Two-electron density-matrix bounds for PdCH₂⁺, (9e, 10o)

The model geometry is planar C2v, with these bond lengths in Å: Pd–C 1.84; each C–H 1.12. Angle: H1–C–H2 119°. H is the Coulomb Hamiltonian of 9 electrons in the 10 natural orbitals of a ²A₁ CASSCF/def2-SVP (core potential on Pd) solution, with 8 inner orbitals (5 a₁, 1 b₁, 2 b₂) kept full. This finite model is defined by its integrals in double precision, and its lower bounds say nothing about the continuum.

Orbitals (C2v labels; main atomic weights; outer means beyond the valence shells):
1 (b₁), 2 (b₂), 3 (a₁), 4 (a₂): Pd 4d
5 (a₁): σ*(Pd–C); Pd 4d 74%, C 2p 11%
6 (b₁), 7 (b₂), 8 (a₁), 9 (a₂), 10 (b₂): outer Pd f

The determinant Φ with occupations |2222100000⟩ and unpaired spins up lies at −165.6701 hartree. E is H's lowest doublet eigenvalue, in millihartree (mEh) from there, and −E will be called the correlation energy. How closely does each positivity condition bound E, and what does it forbid?

Energy bounds are rounded outwards (lower ones down, upper ones up). The gaps and percentages that follow come from the printed numbers, and are rounded down where marked ≥.

⟨H⟩ is linear in the one- and two-electron density matrices (the moments), so its minimum under conditions that every state obeys is a lower bound, here certified in interval arithmetic. The minimizing moments are called the optimum. With annihilators a, occupations n = a†a and their total N, ⟨B†B⟩ ≥ 0 for any linear combination B of monomials aa (D), a†a† (Q) or a†a (G). For aaa (T1) or a†aa (T2), the three-electron terms cancel in ⟨B†B + BB†⟩ ≥ 0. T2′ is ⟨B†B + CC†⟩ ≥ 0, where C is of type a†aa and B adds single annihilators to it. The moments are averaged over the doublet (Ψ's below, too), and obey the sum rules ⟨S²⟩ = 3/4 and ⟨X(N − 9)⟩ = 0 for X = 1 or a†a. So the 9 electrons form 12 singlet and 24 triplet pairs, and the 11 holes 35/2 and 75/2. The 719 distinct moments fill blocks of these sizes.
operators | A₁ | A₂ | B₁ | B₂
D, Q, spin 0 | 18 | 12 | 12 | 13
D, Q, spin 1 | 8 | 12 | 12 | 13
G, spin 0 | 26 | 24 | 24 | 26
G, spin 1 | 26 | 24 | 24 | 26
T1, spin 1/2 | 83 | 82 | 82 | 83
T1, spin 3/2 | 28 | 32 | 32 | 28
T2, spin 1/2 | 252 | 248 | 248 | 252
T2, spin 3/2 | 111 | 114 | 114 | 111

H couples Φ by V = 289 mEh to a function with occupations |2211111000⟩ that lies Δ = 5639 above it, so those two alone reach about Δ/2 − √(V² + Δ²/4) = −15. Full CI (6,940 ²A₁ functions) gives a state Ψ with the leading weights |2222100000⟩ 0.987, |2211111000⟩ 0.0020, |2112101100⟩ 0.00077, |2121100011⟩ 0.00072, |2121110100⟩ 0.00067, |1122100110⟩ 0.00065 and occupations 1.997, 1.993, 1.993, 1.992, 0.999, 0.006, 0.006, 0.005, 0.005, 0.004. Ψ proves E ≤ −78.7537 and is numerically exact, so a lower bound's gap to that is its own slack. Among cheaper upper bounds, CISD (176 functions) gives −77.85, CISDT (995 functions) gives −77.86 and CISDTQ (2,950 functions) gives −78.7499, with excitations counted by orbital occupations.

In the ladder, Pauli caps each spin orbital at one electron. An eigenvalue is the least value of a condition's mean square over B with coefficients of norm 1, and the last column has those below −10⁻⁵ of the next two conditions, at each optimum.
conditions | E ≥ | gap | gap over −E | seconds | eigenvalues
D | −1616 | 1537.2463 | 1952% | 0.3 | Q −2.5, G −12
D+Pauli | −1502 | 1423.2463 | 1807% | 0.4 | Q −1.0, G −6.3
DQ | −649 | 570.2463 | 724% | 0.5 | G −0.56, T1 −0.086
DG | −117.6 | 38.8463 | 49% | 0.8 | Q −0.34, T1 −0.34
DQG | −93.69 | 14.9363 | 19% | 0.9 | T1 −0.0021, T2 −0.0027
DQG+T1 | −89.37 | 10.6163 | 13% | 2.9 | T2 −0.0026, T2′ −0.0029
DQG+T2 | −82.91 | 4.1563 | 5.3% | 18 | T1 −0.00075, T2′ −0.00078
DQG+T1+T2 | −82.71 | 3.9563 | 5.0% | 22 | T2′ −0.00072
DQG+T1+T2′ | −78.8805 | 0.1268 | 0.16% | 25 | –

D alone lets orbital 4 [Pd 4d] hold 3.52 electrons, and Pauli closes 7.4% of the D gap.

The D+Pauli optimum violates Q, for example on orbital 1 [Pd 4d]. For B = a†₁↑a†₁↓, B†B = (1−n₁↑)(1−n₁↓) = 1 − n₁↑ − n₁↓ + n₁↑n₁↓ has the rounded mean 0.000 in Ψ, but −1.000 in that optimum. In all, Q closes 60% of the D+Pauli gap. Imposing this inequality alone gives E ≥ −1468, or 4.0% of the gain from Q.

The DQ optimum violates G, for example on orbitals 1 [Pd 4d] and 5 [σ*(Pd–C)]. For B = a†₁↑a₅↑, B†B = (1−n₁↑)n₅↑ = n₅↑ − n₁↑n₅↑ has the mean 0.001 in Ψ, but −0.043 in that optimum. In all, G closes 97% of the DQ gap. Imposing this inequality alone gives E ≥ −644, or 0.9% of the gain from G. All of G on these 2 orbitals gives E ≥ −643, or 1.1% of that gain.

The DG optimum violates Q, for example on orbitals 2 [Pd 4d] and 5 [σ*(Pd–C)]. Take B₁ = a†₅↑a†₅↓ and B₂ = a†₂↑a†₂↓.
rounded mean of | Ψ | DG
B₁†B₁ = (1−n₅↑)(1−n₅↓) = 1 − n₅↑ − n₅↓ + n₅↑n₅↓ | 0.001 | 0.062
B₂†B₂ = (1−n₂↑)(1−n₂↓) = 1 − n₂↑ − n₂↓ + n₂↑n₂↓ | 0.001 | −0.009
B₁†B₂ = a₅↓a₅↑a†₂↑a†₂↓ = a†₂↑a†₂↓a₅↓a₅↑ | 0.000 | −0.139
The last column's −0.009 for B₂ is already impossible, and the cross term makes it worse. For B = B₁ + B₂, ⟨B†B⟩ = 0.062 − 0.009 − 2×0.139 = −0.225, against 0.002 in Ψ. In all, Q closes 62% of the DG gap. Imposing this 2×2 block alone gives E ≥ −114.9, or 11% of the gain from Q. All of Q on these 2 orbitals gives E ≥ −114.7, or 12% of that gain.

The DQG optimum violates T1, for example on orbitals 3, 4 [Pd 4d] and 6 [outer Pd f]. For B = a₆↑a₄↑a₃↑ (braces are anticommutators), {B†, B} = n₃↑n₄↑n₆↑ + (1−n₃↑)(1−n₄↑)(1−n₆↑) = 1 − n₃↑ − n₄↑ − n₆↑ + n₃↑n₄↑ + n₃↑n₆↑ + n₄↑n₆↑ has the mean 0.0002 in Ψ, but −0.0010 in that optimum. In all, T1 closes 29% of the DQG gap. Imposing this inequality alone gives E ≥ −93.58, or 2.5% of the gain from T1. All of T1 on these 3 orbitals gives E ≥ −93.58, or 2.5% of that gain.

The DQG optimum violates T2, for example on orbitals 2 [Pd 4d] and 8 [outer Pd f]. For B = a†₈↓a₈↑a₂↑, {B†, B} = n₂↑n₈↑(1−n₈↓) + (1−n₂↑)(1−n₈↑)n₈↓ = n₈↓ + n₂↑n₈↑ − n₂↑n₈↓ − n₈↑n₈↓ has the mean 0.0008 in Ψ, but −0.0007 in that optimum. In all, T2 closes 72% of the DQG gap. Imposing this inequality alone gives E ≥ −93.62, or 0.6% of the gain from T2. All of T2 on these 2 orbitals gives E ≥ −93.62, or 0.6% of that gain.

The DQG+T1 optimum violates T2, for example on orbitals 1, 2, 4 [Pd 4d] and 8, 9, 10 [outer Pd f]. Take B₁ = a†₉↓a₈↑a₁↑, B₂ = a†₉↓a₁₀↑a₄↑ and B₃ = a†₉↓a₉↑a₂↑.
rounded mean of | Ψ | DQG+T1
{B₁†, B₁} = n₁↑n₈↑(1−n₉↓) + (1−n₁↑)(1−n₈↑)n₉↓ = n₉↓ + n₁↑n₈↑ − n₁↑n₉↓ − n₈↑n₉↓ | 0.00214 | 0.00276
{B₂†, B₂} = n₄↑(1−n₉↓)n₁₀↑ + (1−n₄↑)n₉↓(1−n₁₀↑) | 0.00171 | 0.00174
{B₃†, B₃} = n₂↑n₉↑(1−n₉↓) + (1−n₂↑)(1−n₉↑)n₉↓ | 0.00125 | 0.00064
{B₁†, B₂} = [(1−n₉↓) + n₉↓]a†₁↑a†₈↑a₁₀↑a₄↑ = a†₁↑a†₈↑a₁₀↑a₄↑ | −0.00003 | −0.00020
{B₁†, B₃} = [(1−n₉↓) + n₉↓]a†₁↑a†₈↑a₉↑a₂↑ = a†₁↑a†₈↑a₉↑a₂↑ | −0.00100 | −0.00122
{B₂†, B₃} = [(1−n₉↓) + n₉↓]a†₄↑a†₁₀↑a₉↑a₂↑ = a†₄↑a†₁₀↑a₉↑a₂↑ | 0.00073 | 0.00090
For B = B₁ − B₂ + 2B₃, the last column gives ⟨B†B + BB†⟩ = 0.00276 + 0.00174 + 4×0.00064 + 2×0.00020 − 4×0.00122 − 4×0.00090 = −0.00102, against 0.00199 in Ψ. In all, T2 closes 63% of the DQG+T1 gap. Imposing this 3×3 block alone gives E ≥ −89.33, or 0.6% of the gain from T2. All of T2 on these 6 orbitals gives E ≥ −89.26, or 1.7% of that gain.

T2′ closes 97% of the DQG+T1+T2 gap. Its eigenvalue −0.00072 at that optimum belongs to B = 0.99 a₁₀↑ + …

The optima's moments, here and above, are uncertified. In this selection, n with no arrow counts both spins.
rounded mean of | Ψ | DQG+T1+T2′ | DQG+T1 | DQG | DQ
n₁ | 1.997 | 1.997 | 1.993 | 1.989 | 1.953
n₂ | 1.993 | 1.993 | 1.991 | 1.987 | 1.953
n₃ | 1.993 | 1.992 | 1.990 | 1.988 | 1.928
n₄ | 1.992 | 1.992 | 1.990 | 1.986 | 1.953
n₅ | 0.999 | 0.999 | 1.006 | 1.020 | 0.991
n₆ | 0.006 | 0.006 | 0.007 | 0.007 | 0.046
n₇ | 0.006 | 0.006 | 0.007 | 0.007 | 0.045
n₈, n₉ | 0.005 | 0.005 | 0.006 | 0.006 | 0.047
n₁₀ | 0.004 | 0.004 | 0.004 | 0.005 | 0.037
a†₁₀↑a†₁₀↓a₂↓a₂↑ | −0.021 | −0.021 | −0.027 | −0.032 | −0.143
a†₇↑a†₇↓a₃↓a₃↑ | −0.020 | −0.020 | −0.026 | −0.030 | −0.131
a†₈↑a†₈↓a₂↓a₂↑ | −0.020 | −0.020 | −0.027 | −0.030 | −0.137

So −78.8805 ≤ E ≤ −78.7537. CISD provably holds at least 77.85/93.69 ≥ 83.0% of the correlation energy by DQG, and 77.85/78.8805 ≥ 98.6% by DQG+T1+T2′.